Barta and Temple with polynomials for a quadratic-plus-quartic potential in a box

(a) A particle in the interval |x| < 1, with ψ = 0 on the boundary, has H = −d²/dx² + V with V = 2x⁴ − 4x² (ħ²/2m = 1). E₀ is its lowest energy. Enclose E₀.
(b) As in (a), with V = 2x⁴ − 12x².

Bounds are rounded outwards (lower ones down, upper ones up), the second level without V is rounded down, and energy variances are rounded up. Gaps and percentages come from the rounded numbers as printed.

(a) The ground state has no node, so work among even states. By symmetry all formulas are written for x > 0.

If ψ > 0 inside, Barta's inequality gives E₀ ≥ inf U, where U = Hψ/ψ.

For ψ = (1 − x²)(1 + x²/50) = 1 − 49x²/50 − x⁴/50, Hψ = 49/25 − 94x²/25 + 148x⁴/25 − 47x⁶/25 − x⁸/25, and
  (1 − x)(1 + x)(50 + x²)(U − 7/4) = 21/2 − 409x²/4 + 1191x⁴/4 − 94x⁶ − 2x⁸ = (x² − 1/5)²[(1 − x²)(484/5 + 2x²) + 16311/100] + 259/2500 + 2753x²/500 ≥ 0
so E₀ ≥ 7/4 = 1.75.

For ψ = (1 − x²)(1 − x⁴/10) = 1 − x² − x⁴/10 + x⁶/10, Hψ = 2 − 14x²/5 + 3x⁴ − 8x⁶/5 − 3x⁸/5 + x¹⁰/5, and
  (1 − x)(1 + x)(10 − x⁴)(U − 77/40) = 3/4 − 35x²/4 + 1277x⁴/40 − 717x⁶/40 − 6x⁸ + 2x¹⁰ = 2x⁶(x² − 3/2)² + (x² − 1/6)²(489/20 − 897x²/40) + 17/240 + 11x²/480 ≥ 0
so E₀ ≥ 77/40 = 1.925.

Without V the second level of this sector is 9π²/4 > 22. As
  V + 2 = 2 − 4x² + 2x⁴ = 2(1 − x²)² ≥ 0
H's second level is E₁ ≥ 22 − 2 = 20 = ρ. If E₁ ≥ ρ, then (H − E₀)(H − ρ) ≥ 0, so a state of mean energy η < ρ and variance σ² gives Temple's bounds η − σ²/(ρ − η) ≤ E₀ ≤ η.

For ψ = 1 − 6x²/5 + x⁴/5, (H − 2)ψ = 2/5 − 4x² + 32x⁴/5 − 16x⁶/5 + 2x⁸/5. Averaging over the normalized measure, ⟨xⁿ⟩ = 1/(n + 1). Then
  ‖ψ‖² = ⟨1 − 12x²/5 + 46x⁴/25 − 12x⁶/25 + x⁸/25⟩ = 1 − 4/5 + 46/125 − 12/175 + 1/225 = 3968/7875
  (ψ, (H − 2)ψ) = ⟨2/5 − 112x²/25 + 282x⁴/25 − 292x⁶/25 + 138x⁸/25 − 28x¹⁰/25 + 2x¹²/25⟩ = 2/5 − 112/75 + 282/125 − 292/175 + 46/75 − 28/275 + 2/325 = 1472/125125
  ‖(H − 2)ψ‖² = ⟨4/25 − 16x²/5 + 528x⁴/25 − 1344x⁶/25 + 1672x⁸/25 − 1104x¹⁰/25 + 384x¹²/25 − 64x¹⁴/25 + 4x¹⁶/25⟩ = 4/25 − 16/15 + 528/125 − 192/25 + 1672/225 − 1104/275 + 384/325 − 64/375 + 4/425 = 40576/546975
so η = 2 + (1472/125125)/(3968/7875) = 17939/8866 and σ² = (40576/546975)/(3968/7875) − (207/8866)² < 0.147. Thus E₀ ≥ 17939/8866 − 0.147/(20 − 17939/8866) > 2.01517.

So 2.01517 ≤ E₀ ≤ 2.02335, a gap of 0.33% of the kinetic energy (2.48). Numerically (uncertified) E₀ ≈ 2.015733. On the same scale the lower bounds 1.75000, 1.92500 and 2.01517 miss it by 11%, 3.7% and 0.023%, and the upper by 0.31%.

(b) For ψ = (1 − x²)(1 + x²/2) = 1 − x²/2 − x⁴/2, Hψ = 1 − 6x² + 8x⁴ + 5x⁶ − x⁸, and
  (1 − x)(1 + x)(2 + x²)U = 2 − 12x² + 16x⁴ + 10x⁶ − 2x⁸ = x²(x² − 1/4)²(9 − 2x²) + (165/8)(x² − 67/220)² + 613/7040 ≥ 0
so E₀ ≥ 0.

For ψ = (1 − x²)(1 + 61x²/100 − 9x⁴/20) = 1 − 39x²/100 − 53x⁴/50 + 9x⁶/20, Hψ = 39/50 + 18x²/25 − 341x⁴/50 + 597x⁶/50 − 188x⁸/25 + 9x¹⁰/10, and
  (100 + 61x² − 45x⁴)(U − 39/50) = 5121x²/50 − 4969x⁴/10 + 662x⁶ − 90x⁸ = 90x²(x² − 1/3)²(1 − x²) + 512x²(x² − 4269/10240)² + 140651x²/40960 ≥ 0
so E₀ ≥ 39/50 = 0.78.

As
  V + 10 = 10 − 12x² + 2x⁴ = (1 − x²)(10 − 2x²) ≥ 0
H's second level is E₁ ≥ 22 − 10 = 12 = ρ.

For ψ = 1 − x², (H − 1)ψ = 1 − 11x² + 14x⁴ − 2x⁶. Averaging over the normalized measure, ⟨xⁿ⟩ = 1/(n + 1). Then
  ‖ψ‖² = ⟨1 − 2x² + x⁴⟩ = 1 − 2/3 + 1/5 = 8/15
  (ψ, (H − 1)ψ) = ⟨1 − 12x² + 25x⁴ − 16x⁶ + 2x⁸⟩ = 1 − 4 + 5 − 16/7 + 2/9 = −4/63
  ‖(H − 1)ψ‖² = ⟨1 − 22x² + 149x⁴ − 312x⁶ + 240x⁸ − 56x¹⁰ + 4x¹²⟩ = 1 − 22/3 + 149/5 − 312/7 + 80/3 − 56/11 + 4/13 = 11692/15015
so η = 1 + (−4/63)/(8/15) = 37/42 and σ² = (11692/15015)/(8/15) − (5/42)² < 1.45. Thus E₀ ≥ 37/42 − 1.45/(12 − 37/42) = 36803/49035 > 0.750.

So 0.780 ≤ E₀ ≤ 0.881, a gap of 3.8% of the kinetic energy (2.64). Numerically (uncertified) E₀ ≈ 0.8211. On the same scale the lower bounds 0.000, 0.780 and 0.750 miss it by 31%, 1.6% and 2.7%, and the upper by 2.3%.